Power iteration with two-sided bounds for the transverse-field Ising model on a square pyramid

The bonds ⟨ij⟩ are 1–2, 1–4, 1–5, 2–3, 2–5, 3–4, 3–5, 4–5. With Pauli matrices, H = Σ J ZᵢZⱼ − Σ h Xᵢ. Enclose the lowest eigenvalue E₀ for
  (a) J = 1; h = 2
  (b) J = 1; h = 3
  (c) J = −1; h = 1 on site 5 and 3 elsewhere
  (d) J = −1; h = 3

Bounds are rounded outwards (lower ones down, upper ones up). Percentages come from the rounded numbers as printed.

(a) No off-diagonal element is positive, so by Perron–Frobenius some ground state is nonnegative and has every symmetry. Up to the site permutations (1 2 3 4) and (1 3), and flipping all spins, the amplitudes (with their weights) are ψ₁ on ↑↑↑↑↑ (2), ψ₂ on ↓↑↑↑↑ (8), ψ₃ on ↑↑↑↑↓ (2), ψ₄ on ↓↓↑↑↑ (8), ψ₅ on ↓↑↓↑↑ (4), ψ₆ on ↓↑↑↑↓ (8). The weight w counts the configurations that share an amplitude. H is symmetric for the squared norm Σ wψ², and ⟨H⟩ = Σ wψ(Hψ)/Σ wψ². On the amplitudes, H acts as
  (Hψ)₁ = 8ψ₁ − 8ψ₂ − 2ψ₃
  (Hψ)₂ = −2ψ₁ + 2ψ₂ − 4ψ₄ − 2ψ₅ − 2ψ₆
  (Hψ)₃ = −2ψ₁ − 8ψ₆
  (Hψ)₄ = −4ψ₂ − 2ψ₄ − 4ψ₆
  (Hψ)₅ = −4ψ₂ − 6ψ₅ − 4ψ₆
  (Hψ)₆ = −2ψ₂ − 2ψ₃ − 4ψ₄ − 2ψ₅ − 2ψ₆

For any positive ψ, E₀ lies between the least and the greatest ratio Hψ/ψ (Collatz–Wielandt), taken entry by entry. A well-chosen constant minus H amplifies the ground state. Apply 5 − H repeatedly, removing common factors. Each row gives valid bounds, rounded outwards, with the first entry that sets each, and the best are kept:
ψ | Hψ | least ratio | greatest ratio
(1, 1, 1, 1, 1, 1) | (−2, −8, −10, −10, −14, −12) | −14.0000 (ψ₅) | −2.0000 (ψ₁)
(7, 13, 15, 15, 19, 17) | (−78, −120, −150, −150, −234, −188) | −12.3158 (ψ₅) | −9.2307 (ψ₂)
(113, 185, 225, 225, 329, 273) | (−1026, −1960, −2410, −2282, −3806, −2924) | −11.5684 (ψ₅) | −9.0796 (ψ₁)
The last ψ has ⟨H⟩ = −19719488/1834784 ≤ −10.7475.

Hence −11.5684 ≤ E₀ ≤ −10.7475, a gap of 12% of the trial energy's depth below the best unsymmetrized configuration (at −4). Numerically (uncertified) E₀ ≈ −10.7904, so the lower bound has 95% of the slack.

(b) Now
  (Hψ)₁ = 8ψ₁ − 12ψ₂ − 3ψ₃
  (Hψ)₂ = −3ψ₁ + 2ψ₂ − 6ψ₄ − 3ψ₅ − 3ψ₆
  (Hψ)₃ = −3ψ₁ − 12ψ₆
  (Hψ)₄ = −6ψ₂ − 3ψ₄ − 6ψ₆
  (Hψ)₅ = −6ψ₂ − 7ψ₅ − 6ψ₆
  (Hψ)₆ = −3ψ₂ − 3ψ₃ − 6ψ₄ − 3ψ₅ − 2ψ₆

Apply 5 − H repeatedly:
ψ | Hψ | least ratio | greatest ratio
(1, 1, 1, 1, 1, 1) | (−7, −13, −15, −15, −19, −17) | −19.0000 (ψ₅) | −7.0000 (ψ₁)
(6, 9, 10, 10, 12, 11) | (−90, −129, −150, −150, −204, −175) | −17.0000 (ψ₅) | −14.3333 (ψ₂)
(60, 87, 100, 100, 132, 115) | (−864, −1347, −1560, −1512, −2136, −1787) | −16.1819 (ψ₅) | −14.4000 (ψ₁)
The last ψ has ⟨H⟩ = (−103680 − 937512 − 312000 − 1209600 − 1127808 − 1644040)/(7200 + 60552 + 20000 + 80000 + 69696 + 105800) ≤ −15.5416.

Hence −16.1819 ≤ E₀ ≤ −15.5416, a gap of 5.5% of the trial energy's depth below the best unsymmetrized configuration (at −4). Numerically E₀ ≈ −15.5558, so the lower bound has 98% of the slack.

(c) Now
  (Hψ)₁ = −8ψ₁ − 12ψ₂ − ψ₃
  (Hψ)₂ = −3ψ₁ − 2ψ₂ − 6ψ₄ − 3ψ₅ − ψ₆
  (Hψ)₃ = −ψ₁ − 12ψ₆
  (Hψ)₄ = −6ψ₂ − ψ₄ − 6ψ₆
  (Hψ)₅ = −6ψ₂ + 3ψ₅ − 6ψ₆
  (Hψ)₆ = −ψ₂ − 3ψ₃ − 6ψ₄ − 3ψ₅ + 2ψ₆

Apply −1 − H repeatedly:
ψ | Hψ | least ratio | greatest ratio
(1, 1, 1, 1, 1, 1) | (−21, −15, −13, −13, −9, −11) | −21.0000 (ψ₁) | −9.0000 (ψ₅)
(10, 7, 6, 6, 4, 5) | (−170, −97, −70, −78, −60, −63) | −17.0000 (ψ₁) | −11.6666 (ψ₃)
(80, 45, 32, 36, 28, 29) | (−1212, −659, −428, −480, −360, −383) | −15.1500 (ψ₁) | −12.8571 (ψ₅)
(566, 307, 198, 222, 166, 177) | (−8410, −4319, −2690, −3126, −2406, −2377) | −14.8587 (ψ₁) | −13.4293 (ψ₆)
The last ψ has ⟨H⟩ = −31708016/2228240 ≤ −14.2300.

Hence −14.8587 ≤ E₀ ≤ −14.2300, a gap of 10% of the trial energy's depth below the best unsymmetrized configuration (at −8). Numerically E₀ ≈ −14.2586, so the lower bound has 95% of the slack.

(d) Now
  (Hψ)₁ = −8ψ₁ − 12ψ₂ − 3ψ₃
  (Hψ)₂ = −3ψ₁ − 2ψ₂ − 6ψ₄ − 3ψ₅ − 3ψ₆
  (Hψ)₃ = −3ψ₁ − 12ψ₆
  (Hψ)₄ = −6ψ₂ − 3ψ₄ − 6ψ₆
  (Hψ)₅ = −6ψ₂ + ψ₅ − 6ψ₆
  (Hψ)₆ = −3ψ₂ − 3ψ₃ − 6ψ₄ − 3ψ₅ + 2ψ₆

Apply −2 − H repeatedly:
ψ | Hψ | least ratio | greatest ratio
(1, 1, 1, 1, 1, 1) | (−23, −17, −15, −15, −11, −13) | −23.0000 (ψ₁) | −11.0000 (ψ₅)
(21, 15, 13, 13, 9, 11) | (−387, −231, −195, −195, −147, −167) | −18.4286 (ψ₁) | −15.0000 (ψ₃)
(345, 201, 169, 169, 129, 145) | (−5679, −3273, −2775, −2583, −1947, −2221) | −16.4609 (ψ₁) | −15.0930 (ψ₅)
The last ψ has ⟨H⟩ = −17192672/1081632 ≤ −15.8951.

Hence −16.4609 ≤ E₀ ≤ −15.8951, a gap of 7.2% of the trial energy's depth below the best unsymmetrized configuration (at −8). Numerically E₀ ≈ −15.9254, so the lower bound has 95% of the slack.